How much frustration a ferromagnet on a bond-depleted face-centred cubic lattice survives, J = (−1, −1, J₃)

Spins 1/2 sit on an infinite face-centred cubic lattice with 1/3 of its bonds removed. Its 3D cell has three sites (A1, A2, B), and B(1,−1,0) is B shifted by (1,−1,0) cells. Each cell's twelve bonds form three symmetry classes:
class 1, J₁ = −1: A1–B, A1–B(1,−1,0), A2–B(1,0,−1), A2–B(0,−1,−1) (making sheets)
class 2, J₂ = −1: A1–A2, A1–A2(−1,0,0), A1–A2(0,−1,0), A1–A2(−1,−1,0) (making sheets)
class 3, J₃ > 0: A1–A1(1,0,0), A1–A1(0,1,0), A2–A2(1,0,0), A2–A2(0,1,0) (making sheets)
H = Σ J Sᵢ·Sⱼ counts each bond once, with ħ = 1. Bound J₃*, the largest J₃ at which the fully polarized state is a ground state.

Bounds are rounded outwards (lower ones down, upper ones up), and a tiny safety margin can shift even round values. Gaps and percentages come from the printed bounds.

Let p₁, p₂, p₃ average the singlet projector Π = 1/4 − S·S by class. A cell's energy exceeds the polarized state's by 4p₁ + 4p₂ − 4J₃p₃. Three spins obey aΠ₁₂ + bΠ₂₃ ≥ Π₁₃/(1/a + 1/b) for a, b > 0, like conductances in series. The path A1–A2–A1(1,0,0) spans a class-3 bond. Sharing each ferromagnetic coupling among that path's symmetry copies gives 1/2 to each of its two class-2 bonds. So J₃* ≥ 1/(2 × 2) = 1/4.

To test a magnon, tilt the spins by small angles proportional to u = 1, −1, 1 on A1, A2, B, changing sign with each step along the first or second axis. A bond's Π is then proportional to (Δu)², and by class Σ(Δu)² is 0, 2 × 2² = 8 and 4 × 2² = 16. So J₃* ≤ 8/16 = 1/2 = 0.5.

Each of these optimized states lies below the polarized one for J₃ over its entry, by interval arithmetic.
state | J₃* ≤
six unentangled spins, repeated by (1,1,0) (1,−1,0) (0,1,1), with p₃ = 0.50 | 0.501
one 16-site and eight 1-site clusters, repeated by (2,2,0) (2,−2,0) (1,0,1), with p₃ = 0.52 | 0.457
one 16-site and eight 1-site clusters joined by four 4-site gates, repeated by (2,2,0) (2,−2,0) (1,0,1), with p₃ = 0.54 | 0.449
A search for compact bound states of two, three or four magnons found none that beats one magnon.

Spread the coefficients of 4p₁ + 4p₂ − 4J₃p₃ over a cluster to make an operator W, perhaps with added terms whose weights cancel over equivalent places. If W ≥ 0, then summing its symmetry copies shows that no state lies below the polarized one, so J₃* ≥ J₃. Here are six of 50 clusters tried with tuned weights, each the best trade-off of bound and simplicity in its size range, except IV, picked as a weaker contrast:
I, a class-3 bond with four of its 16 neighbours: A1, A1(1,0,0), A2, A2(0,−1,0), B(1,0,0), B(1,−1,0)
II, a class-1 bond with six of its twelve neighbours: A1, B, A1(−1,1,0), A2(−1,0,0), A1(−1,0,0), A1(0,1,0), A2, A2(−1,−1,0)
III, a square with seven of its 21 neighbours: A1, B, A1(−1,1,0), A1(−1,0,0), A2(−1,0,0), A1(0,1,0), A2(−1,0,1), A2(−2,0,0), A2(−1,−1,0), A2, A2(−1,1,0)
IV, B with its four neighbours and six further sites: B, A1, A1(−1,1,0), A2(−1,0,1), A2(0,1,1), A2(−1,0,0), A1(0,1,1), A1(−1,0,0), A1(0,1,0), A2(0,0,1), A2(−1,1,1)
V, a square with six of its 18 neighbours and three further sites: A1, B, A1(−1,1,0), A2(−1,0,0), A1(−1,0,0), A1(0,1,0), A2, A2(−2,0,0), A2(−1,1,0), A2(−1,−1,0), B(−1,0,−1), B(0,−1,−1), A1(−1,0,−1)
VI, a square with eight of its 18 neighbours and three further sites: A1, B, A1(−1,1,0), A2(−1,0,0), A1(−1,0,0), A1(0,1,0), A2, A2(−2,0,0), A2(−1,1,0), A2(−1,−1,0), B(−1,0,−1), B(0,−1,−1), A1(−1,0,−1), A2(−1,0,1), A2(0,1,1)
The table has the best J₃ at which a search by Newton's method certified each, to 0.001, with the number of free weights in brackets.
cluster | sites | equal weights | tuned weights | added pair terms | added four-site terms | gap relative to 0.449 | seconds
I | 6 | 0.281 | 0.302 (2) | none free | 0.302 (3) | 33% | 0.2
II | 8 | 0.333 | 0.343 (7) | 0.344 (9) | 0.352 (31) | 22% | 0.6
III | 11 | 0.338 | 0.364 (10) | 0.372 (18) | not run | 17% | 2
IV | 11 | 0.249 | 0.249 (1) | 0.249 (2) | none free | 45% | 0.7
V | 13 | 0.352 | 0.379 (6) | 0.382 (12) | not run | 15% | 6
VI | 15 | 0.352 | 0.380 (7) | 0.385 (18) | not run | 14% | 42

At J₃ = 0.38, number the sites of VI from 1 to 15 and share out these weights evenly:
Π, class 1, total 4: 1.56 over 1–2, 2–3; 0.31 over 2–14, 2–15; 1.93 over 7–12, 8–11, 9–11, 10–12; 0.2 over 11–13, 12–13
Π, class 2, total 4: 1.29 over 1–4, 3–4; 0.76 over 1–7, 1–10, 3–8, 3–9; 1.22 over 4–5, 4–6; 0.73 over 5–8, 5–10, 6–7, 6–9
Π, class 3, total −1.52: −0.62 over 1–5, 1–6, 3–5, 3–6; −0.9 over 4–7, 4–8, 4–9, 4–10
Interval Cholesky factorization proves W ≥ 0.00079 outside the polarized multiplet, where it vanishes, so J₃* ≥ 0.38.

The best lower bound is the table's entry for VI with added pair terms, whose certificate isn't printed. So 0.385 ≤ J₃* ≤ 0.449. Cluster VI closes 68% of the distance from 0.25 to 0.449. The softest single magnon found would put the threshold at 0.500, which the state of one 16-site and eight 1-site clusters joined by four 4-site gates proves too high by at least 0.051.